Seven pairs in 14 levels with a shell gap, with constant pairing

A grain has 14 twofold levels at ε₁, …, ε₁₄ = 0, 1, 2, 3, 4, 5, 6, 11, 12, 13, 14, 15, 16, 17. With b_i† creating a pair in level i and n_i = b_i†b_i = 0 or 1, H = Σ 2ε_i n_i − Σ G_ij b_i†b_j, where G_ij = 0.3 for all i and j. Bound the lowest energy E of 14 electrons that are all paired (3,432 states).

Bounds are rounded outwards (lower ones down, upper ones up). Gaps come from the printed numbers.

The best single filling of seven levels gives E ≤ 42 − 2.1 = 39.9. Second-order perturbation theory lowers that by 0.3²/10 + 0.3²/12 + 0.3²/12 + 0.3²/14 + … (49 terms) ≈ 0.216, to 39.684, which the bounds below show to be over E. ⟨H⟩ is linear in the positive matrix P_ij = ⟨b_i†b_j⟩ of trace 7, and a single pair's energies are ≥ −0.50, 1.62, 3.66, 5.68, …, so E ≥ 7·(−0.50) = −3.50. Yang's cap of 7·8/14 = 4 on P's eigenvalues gives E ≥ 4·(−0.50) + 3·1.62 ≥ 2.86.

Projected BCS gives E ≤ 39.63538 and diagonalization gives E ≤ 39.63346, a gain of 0.26654 on the single filling, and gaps are shares of that. Minimizing ⟨H⟩ under more and more conditions that every state obeys (⪰ 0 marks a Gram matrix) gives lower bounds:
(1) P ⪰ 0, ⟨n_i⟩ ≤ 1 and Σ⟨n_i⟩ = 7 (105 moments, 40 ms): E ≥ 25.30303, gap 5376%. This optimum has |P(1,2)| = 1.00, above √((1 − ⟨n₁⟩)(1 − ⟨n₂⟩)) = √((1 − 1.00)(1 − 1.00)), which (2) forbids.
(2) Holes, ⟨b_i b_j†⟩ ⪰ 0 (105 moments, 50 ms): E ≥ 39.63201, gap 0.54%.
(3) Positive density matrices for all 91 sets of two levels (196 moments, 0.3 s): E ≥ 39.63201, no gain to these digits.
(4) ⟨n_i n_j⟩ ⪰ 0 and Σ_j ⟨n_i n_j⟩ = 7⟨n_i⟩ (196 moments, 0.3 s): E ≥ 39.63227, gap 0.45%.
(5) The 28 matrices ⟨m b_i†b_j + (1 − m) b_j b_i†⟩ ⪰ 0, with m = n_k or 1 − n_k and i, j ≠ k (196 moments, 0.5 s): E ≥ 39.63227, no gain to these digits.
(6) Both halves of (5) separately, with Σ_(k≠i,j) ⟨n_k b_i†b_j⟩ = 6 P_ij for i ≠ j (1,288 moments, 2 s): E ≥ 39.63258, gap 0.33%.
At (5), dropping (2) gives 39.62550, (3) gives 39.63201 and (4) gives 39.63201.

Some of the moments at some of these optima (uncertified), beside the trial states':
optimum | (1) | (2) | (4) | projected BCS | diagonalization
⟨n₁⟩ | 1.00 | 1.00 | 1.00 | 1.00 | 1.00
⟨n₄⟩ | 1.00 | 1.00 | 1.00 | 1.00 | 1.00
⟨n₅⟩ | 1.00 | 1.00 | 1.00 | 1.00 | 1.00
⟨n₆⟩ | 1.00 | 1.00 | 1.00 | 1.00 | 1.00
⟨n₇⟩ | 0.87 | 1.00 | 1.00 | 1.00 | 1.00
⟨n₈⟩ | 0.04 | 0.005 | 0.005 | 0.005 | 0.005
⟨n₉⟩ | 0.03 | 0.004 | 0.004 | 0.003 | 0.004
⟨n₁₀⟩ | 0.02 | 0.003 | 0.003 | 0.003 | 0.003
⟨n₁₁⟩ | 0.02 | 0.002 | 0.002 | 0.002 | 0.002
⟨n₁₄⟩ | 0.01 | 0.001 | 0.001 | 0.001 | 0.001
P(7,1) | 0.93 | 0.002 | 0.002 | 0.002 | 0.002
P(7,6) | 0.93 | 0.004 | 0.004 | 0.004 | 0.004
P(7,8) | 0.18 | 0.04 | 0.04 | 0.03 | 0.04
P(7,9) | 0.15 | 0.03 | 0.03 | 0.03 | 0.03
P(7,14) | 0.09 | 0.02 | 0.02 | 0.02 | 0.02
P's top eigenvalue | 7.00 | 1.03 | 1.03 | 1.03 | 1.03

In all, E is 39.63258 to 39.63346, with the lower bound from step (6), whose own certificate isn't printed. Other sectors are bounded by separate runs of step (6) and of the trial states. A single electron added to level 8 blocks it and brings ε = 11, for an energy of 50.69226 to 50.69272, while 7 pairs have 39.63258 to 39.63346 and 8 have 61.20063 to 61.20289. The first minus the mean of the other two, an odd–even difference, is 0.27408 to 0.27612, so an unpaired electron in this level costs energy.